Choosing moments to bound the energy of the anion of [14]annulene in the Hubbard model

The neutral parent is C₁₄H₁₄, with the SMILES C1=CC=CC=CC=CC=CC=CC=C1. Its 14 carbons, numbered in that order, have one π orbital each, and the 14 bonds are 1–2–…–14 and 1–14. The Hamiltonian is H = −t Σ hᵢⱼ + U Σ nᵢ↑nᵢ↓, where hᵢⱼ = Σσ (c†ᵢσ cⱼσ + h.c.) hops along a bond. Here t = 1 and U = 1.5, so energies are in units of t.

E₀ is the lowest energy of this finite lattice model with 15 π electrons. Which of 10 families of constraints raise a lower bound on it most?

Bounds are rounded outwards (lower ones down, upper ones up). Unless stated otherwise, gaps and percentages come from the printed numbers.

The Hückel levels are ±2, ±1.802 (twice), ±1.247 (twice) and ±0.445 (twice), so 15 free electrons leave an open shell, with one in the two orbitals at 0.445, at a total of −17.53. With the interaction, the best determinant found gives E₀ ≤ −11.548, and a matrix-product state of bond dimension 200 gives E₀ ≤ −12.058. Their difference, 0.510, serves as the correlation energy.

A ground state chosen with total Sᶻ = ½ makes the matrix ⟨A†B⟩ positive semidefinite for A, B in any list of operators, and has ⟨A†(Σnᵢ − 15)⟩ = ⟨A†(Sᶻ − ½)⟩ = 0, so the least ⟨H⟩ under these conditions is a lower bound. The first list has 1, cᵢσ, nᵢ, nᵢ↑nᵢ↓, cᵢ↑cᵢ↓, the spins Sᵢ and their adjoints. Averaging over the 28 permutations of the atoms that preserve H leaves 73 unknown moments, and the bound is −16.031. No state has the optimal moments found. They make atom 1 empty, single and double with probabilities p₀ = 0.000, p₁ = 0.929 and p₂ = 0.071, for which Cauchy–Schwarz limits √(⟨h₁₂⟩² + ⟨h₁,₁₄⟩²) to √(8p₁)(√p₀ + √p₂) = 0.73, yet they have √(1.252² + 1.252²) = 1.77.

At atom 1 the equations of motion are
  [c₁↑, H] = −c₂↑ − c₁₄↑ + 1.5n₁↓c₁↑,
  [n₁↓c₁↑, H] = 1.5n₁↓c₁↑ − (n₁↓c₂↑ − S⁻₁c₂↓ + c†₂↓c₁↑c₁↓) − (n₁↓c₁₄↑ − S⁻₁c₁₄↓ + c†₁₄↓c₁↑c₁↓).
They suggest some of these 10 candidates, each taken together with adjoints, spin-rotated images and i ↔ j:
- Hubbard operators: nᵢ↓cᵢ↑ on the 14 atoms
- bond hops: c†ᵢσ cⱼσ′ on the 14 bonds
- spin-dressed electrons: Sᶻᵢcⱼ↑ + S⁻ᵢcⱼ↓ on the 14 bonds
- pair-dressed holes: c†ⱼ↓cᵢ↑cᵢ↓ on the 14 bonds
- electron triples: cᵢ↑cᵢ↓cⱼ↑ on the 14 bonds
- spin-dressed Hubbard operators: Sᶻᵢ(nⱼ↓ − ½)cⱼ↑ + S⁻ᵢ(nⱼ↑ − ½)cⱼ↓ on the 14 bonds
- distant spin dressings: Sᶻᵢcₖ↑ + S⁻ᵢcₖ↓ on the 14 pairs i, k two bonds apart
- distant hops: c†ᵢσ cₖσ′ on the 14 pairs i, k two bonds apart
- three-site operators: the spin-½ parts of c†cc, one factor per atom, on the 14 connected triples
- three-site density matrices: ρ ⪰ 0 on the 14 connected triples

Each round tries every candidate left. The table gives the share of the remaining gap that it closes, and the best is kept. A row ends when its family is kept. We stop after six rounds. Figures for sets whose bounds aren't printed use unrounded values.

candidate | round 1 | round 2 | round 3 | round 4 | round 5 | round 6
Hubbard operators | 85%
bond hops | 79% | 0.1% | 1% | 0.5% | 5% | 4%
spin-dressed electrons | 0% | 41%
pair-dressed holes | 39% | 2% | 2% | 5% | 10% | 14%
electron triples | 0% | 0% | 0% | 0% | 4% | 1%
spin-dressed Hubbard operators | 0% | 7% | 6% | 19% | 11% | 13%
distant spin dressings | 0% | 30% | 23%
distant hops | 0% | 0% | <0.1% | 0% | 1% | 0%
three-site operators | 0% | 6% | 22% | 27%
three-site density matrices | 66% | 11% | 6% | 5% | 11%

round | added | moments | largest block | seconds for the kept set | E₀ ≥ | gap/correlation energy
1 | Hubbard operators | 101 | 12 | 0.05 | −12.668 | 120%
2 | spin-dressed electrons | 190 | 15 | 0.1 | −12.416 | 70%
3 | distant spin dressings | 331 | 22 | 0.3 | −12.334 | 54%
4 | three-site operators | 1031 | 43 | 4.3 | −12.260 | 40%
5 | three-site density matrices | 1079 | 43 | 6.1 | −12.238 | 35%
6 | pair-dressed holes | 1363 | 50 | 8.9 | −12.212 | 30%

The spin-dressed electrons work together with the Hubbard operators: they raise the bound by under 0.001 in round 1, but by 0.252 in round 2. Once the Hubbard operators are in, the gain from bond hops falls from 3.145 to under 0.001. Leaving one family out of the final set multiplies its gap by 1.73 (Hubbard operators), 1.69 (spin-dressed electrons), 1.25 (distant spin dressings), 1.40 (three-site operators), 1.18 (three-site density matrices) and 1.17 (pair-dressed holes).

Here are some uncertified moments of the optima found, beside the symmetry-averaged trial state's. Spin correlations are left out where the energy needn't fix them yet.

moment | round 1 | round 2 | round 6 | trial state
⟨n₁↑n₁↓⟩ | 0.199 | 0.215 | 0.224 | 0.235
⟨h₁₂⟩ | 1.204 | 1.210 | 1.209 | 1.214
⟨S₁·S₂⟩ | – | −0.231 | −0.209 | −0.194

The mean occupations per one-electron orbital, each rounded on its own, are:

level | round 1 | round 2 | round 6 | trial state
−2.000 | 1.997 | 1.977 | 1.970 | 1.977
−1.802 | 1.986 | 1.975 | 1.970 | 1.975
−1.247 | 1.967 | 1.968 | 1.971 | 1.967
−0.445 | 1.840 | 1.917 | 1.929 | 1.957
0.445 | 0.607 | 0.574 | 0.568 | 0.533
1.247 | 0.064 | 0.042 | 0.030 | 0.038
1.802 | 0.027 | 0.024 | 0.030 | 0.028
2.000 | 0.021 | 0.022 | 0.032 | 0.026

With the multipliers checked in interval arithmetic, the families kept give −12.212 ≤ E₀ ≤ −12.058. For other values of U, here is the bracket with the first list and Hubbard operators, and the share of it that one more family closes.

U | 1 | 2 | 4 | 8 | 16
E₀ ≤ | −13.757 | −10.464 | −5.228 | 1.842 | 11.832
E₀ ≥ | −14.128 | −11.331 | −6.879 | −0.306 | 9.676
bond hops | 0% | 1% | 1% | 0% | 0%
spin-dressed electrons | 38% | 42% | 40% | 40% | 42%
pair-dressed holes | 3% | 2% | 1% | 1% | 0.5%
electron triples | 0% | 0% | 0% | 0% | 0%
spin-dressed Hubbard operators | 6% | 7% | 8% | 10% | 19%
distant spin dressings | 34% | 28% | 25% | 24% | 22%
distant hops | 0% | 0% | 0% | 0% | 0%
three-site operators | 6% | 6% | 6% | 5% | 2%
three-site density matrices | 7% | 14% | 32% | 57% | 78%